Ground-state energy of a 1:2:1 mixture of parallel dipoles with Z = 1, 2 and 12 in 2 dimensions

Classical parallel dipoles of the species P, Q and R, with moments Z = 1, 2 and 12, fill a plane in the proportions 1:2:1. The pair energy is Z_i Z_j/r³. The dipoles are normal to the plane, and there is one per unit area on average. Bound E₀, the infimum of the energy per formula unit PQ₂R over all periodic arrangements, with any cell.

Bounds are rounded outwards (lower ones down, upper ones up). Gaps and other differences come from the printed bounds.

Write 1/r³ = (2/√π) ∫ √τ exp(−τr²) dτ. Each Gaussian is nonnegative and so is its transform, so it contributes at least the larger of 0 and ½[(289/4)π/τ − 153], from the mean density and ΣZ² = 153. They cross at τ = (17/36)π. Integrating gives Onsager's smearing bound, E₀ ≥ (4π/3) × 153 × (17/36)^(3/2) ≥ 207.9.

A crystal with the energy ε per particle at density 1 has ερ^(3/2) at density ρ. Coexisting crystals at equal pressure then have the mean energy ⟨ε^(2/5)⟩^(5/2), so the table gives ε^(2/5). It has the pure crystals and the best compounds tried (overall or for this composition), whose free parameters are tuned within a range.
formula | structure type | if unmixed | change | value, at most
P | triangular | – | – | 1.8163618
Q | triangular | – | – | 3.1624695
R | triangular | – | – | 13.2601164
PQR | three-sublattice | 6.0796492 | −0.085 | 5.9945575
P₂R | double rows (b/a = 2.23) | 5.6309467 | −0.12 | 5.5146358
P₂R | centred honeycomb | 5.6309467 | −0.11 | 5.5192999
Q₂R | double rows (b/a = 2.54) | 6.5283518 | −0.096 | 6.4321457
P₄R | squares in squares | 4.1051127 | −0.11 | 3.9968305
Q₄R | squares in squares | 5.1819989 | −0.079 | 5.1027062
P₆R | triangles in triangles | 3.4511839 | −0.092 | 3.3593614
The lowest combination with the right composition is (1/2) Q₂R + (1/4) P₄R + (1/4) Q₄R, with E ≤ 253.30. Here Q₂R is c2mm with a = 1.700 and b/a = 2.542, Q at (0, 0.29), R at (0, 0). Here P₄R is p4mm with a = 1.950, R at (0, 0), P at (0.249, 1/2). Here Q₄R is p4mm with a = 2.203, R at (0, 0), Q at (0.224, 1/2).

More generally, replace each pair energy by a smooth h_ij(r) that is no larger. If the matrix of Fourier transforms ĥ_ij(k) is positive semidefinite, the sum of h over all pairs and self-pairs is a sum of squares over k, so keeping k = 0 alone gives E₀ ≥ [Σ n_i n_j ĥ_ij(0)/4 − Σ n_i h_ii(0)]/2, where n = 1, 2, 1. A semidefinite program takes h_ij as a Gaussian-smoothed pair energy plus a polynomial in r² times a Gaussian, and interval arithmetic verifies it. Its dual is the relaxed optimum, a set of neighbour shells (uncertified, and counted only above 0.02 neighbours) that no crystal need have. The table has the nearest shell of the pairs with R. Gaps are relative to the size of the upper bound.
method | R around P | R around Q | R around R | lower bound | gap | seconds (per Gaussian width)
Gaussians | – | – | – | 207.9 | 18% | –
degree 3 | 3.03 at 1.20 | 4.06 at 1.33 | – | 249.49 | 1.5% | 0.9
degree 7 | 2.55 at 1.13 | 2.9 at 1.25 | 1.96 at 1.90 | 251.79 | 0.60% | 1.2
degree 15 | 2.51 at 1.13 | 2.89 at 1.24 | 0.57 at 1.77 | 251.86 | 0.57% | 2.8
degree 25 | 2.45 at 1.12 | 2.87 at 1.24 | 0.56 at 1.73 | 251.90 | 0.55% | 7.4
So 251.90 ≤ E₀ ≤ 253.30. For comparison, Q₂R has 2 Q around Q at 0.92, 3 R around Q at 1.24–1.25 and 2 R around R at 1.70; P₄R has 2 P around P at 0.69, 2 R around P at 1.09 and 4 R around R at 1.95; Q₄R has 2 Q around Q at 0.86, 2 R around Q at 1.21 and 4 R around R at 2.20.

Do the species mix? For one species with Z = 1 at density 1, the same method proves an energy ε of at least 4.4463725 per particle. By scaling, a fully separated state, whatever its crystals, has E ≥ 4[Σ n (Z²ε)^(2/5)/4]^(5/2) ≥ 264.85, and the pure crystals above give E ≤ 264.86. The combination above is lower, so mixing saves between 11.55 and 12.96 per formula unit.